A particle in a floor plan of twelve rectangles

· · A ·
B C D E
F G H I
J K · L

The columns are 1, 2, 3 and 4 wide, and the rows, from the top, 2, 2, 2 and 4 high. Bound the lowest eigenvalue λ of the continuum −∇² in the lettered region, with ψ = 0 on its walls. Where is the coarse lower bound's slack?

Bounds are rounded outwards (lower ones down, upper ones up). Gaps come from the printed bounds.

Enlarging the region lowers λ, so the enclosing 10×10 box gives λ ≥ π²(1/100 + 1/100) ≥ 0.1973. Rounding it into a disc of the same area 74 also lowers it (Faber–Krahn), so λ ≥ 2.4048²π/74 ≥ 0.2455. Along a wall-to-wall chord of length ℓ, the kinetic energy is at least π²/ℓ² per unit probability. Summed over the axis-parallel chords through a point, 1/ℓ² is 1/100 + 1/64 = 41/1600 in B, C, E, F, G and I; 1/100 + 1/36 = 17/450 in D and H; 1/64 + 1/16 = 5/64 in L; 1/64 + 1/9 = 73/576 in J and K; 1/36 + 1/9 = 5/36 in A. So λ ≥ 41π²/1600 ≥ 0.2529.

The inscribed 10×4 rectangle BCDEFGHI gives λ ≤ 29π²/400 ≤ 0.7156. A better trial state mixes the normalized ground states of four rectangles, each extended by zero: u₁ on BCDEFGHI (10×4, level 0.7156), u₂ on EIL (4×8, level 0.7711), u₃ on BCFGJK (3×8, level 1.251) and u₄ on ADH (3×6, level 1.371). Where they overlap, (∫uᵢuⱼ, ∫∇uᵢ·∇uⱼ) is (0.273, 0.0692) for u₁u₂; (0.186, 0.0471) for u₁u₃; (0.546, 0.204) for u₁u₄. These are rounded to the safe side, and ψ = 10u₁ + 7u₂ + u₃ + 2u₄ has ∫ψ² ≥ 217.78 and ∫|∇ψ|² ≤ 134.8689, so λ ≤ 0.6193.

Hersch's method gives each shared edge its own number p, and adds p∫ψ² over that edge to the energy on one side and −p∫ψ² on the other, which changes nothing in total. Each rectangle then separates into intervals with these Robin coefficients at their ends (∞ at walls), and λ is at least the lowest rectangle's level. The table gives each interval's two coefficients and its ground state, with rounded constants and coordinates measured within the rectangle, and adds up the exact levels, each rounded down.

rectangle | x ends: ground state | y ends: ground state | level ≥
A | (∞, ∞): sin(πx/3) | (−0.85, ∞): sinh(0.777(2−y)) | 1.096 − 0.605 = 0.491
B | (∞, −0.98): sin(0.244x) | (−0.18, ∞): sin(0.650(2−y)) | 0.059 + 0.423 = 0.482
C | (0.98, −0.47): sinh(0.394x + 0.43) | (0.03, ∞): sin(0.804(2−y)) | −0.155 + 0.646 = 0.491
D | (0.47, 0.22): cos(0.432x − 0.83) | (0.05, 0.85): sin(0.546(2−y) + 0.57) | 0.187 + 0.297 = 0.484
E | (−0.22, ∞): sin(0.148(4−x)) | (−0.14, ∞): sin(0.685(2−y)) | 0.021 + 0.468 = 0.489
F | (∞, −0.92): sin(0.486x) | (0.4, 0.18): cos(0.506y − 0.67) | 0.236 + 0.255 = 0.491
G | (0.92, −0.04): sin(0.497x + 0.50) | (0.84, −0.03): sin(0.491y + 0.53) | 0.247 + 0.240 = 0.487
H | (0.04, −0.22): cosh(0.288x + 0.14) | (∞, −0.05): sin(0.752y) | −0.084 + 0.565 = 0.481
I | (0.22, ∞): sin(0.497(4−x)) | (0.4, 0.14): cos(0.485y − 0.69) | 0.246 + 0.235 = 0.481
J | (∞, −0.78): sin(0.795x) | (∞, −0.4): sinh(0.356y) | 0.631 − 0.127 = 0.504
K | (0.78, ∞): sin(1.09(2−x)) | (∞, −0.84): sinh(0.838y) | 1.198 − 0.703 = 0.495
L | (∞, ∞): sin(πx/4) | (∞, −0.4): sinh(0.356y) | 0.616 − 0.127 = 0.489

Hence λ ≥ 0.481, set by H and I. Subdividing tightens this. Each row below uses the optimal p on its grid for the lower bound, and Rayleigh–Ritz with piecewise biquadratic functions for the upper one. Graded parts grow as 1:3:5:… from both ends.

parts per side | numbers p | functions | lower | upper | gap/upper | time
1 | 15 | 31 | 0.485 | 0.552 | 12% | 7 ms
2 equal | 78 | 157 | 0.503 | 0.544 | 7.5% | 20 ms
4 equal | 348 | 697 | 0.521 | 0.540 | 3.5% | 40 ms
8 equal | 1464 | 2929 | 0.5303 | 0.5386 | 1.5% | 0.1 s
8 graded | 1464 | 2929 | 0.5337 | 0.5379 | 0.78% | 0.1 s
16 graded | 6000 | 12001 | 0.5365 | 0.5378 | 0.24% | 0.8 s

The certificate's 0.481 closes 80% of the gap between the chords' 0.2529 and the upper bound 0.5378.

With undivided rectangles, the best p makes all 12 levels equal, and their Lagrange multipliers act as probabilities. On the best trial state the 12 inequalities have a total slack of 0.5378 − 0.485 ≈ 0.053. The shares, uncertified, are:

rectangle | multiplier | trial probability | slack
I | 25.0% | 25.6% | 36.3%
D | 25.9% | 24.3% | 28.4%
H | 16.5% | 17.3% | 6.7%
E | 11.5% | 13.5% | 7.1%
L | 8.7% | 7.9% | 6.4%
G | 5.1% | 4.8% | 8.1%
C | 3.8% | 4.0% | 2.5%
A | 2.5% | 1.8% | 3.3%
K | 0.5% | 0.3% | 1.1%
the other three together | 0.5% | 0.5% | 0.1%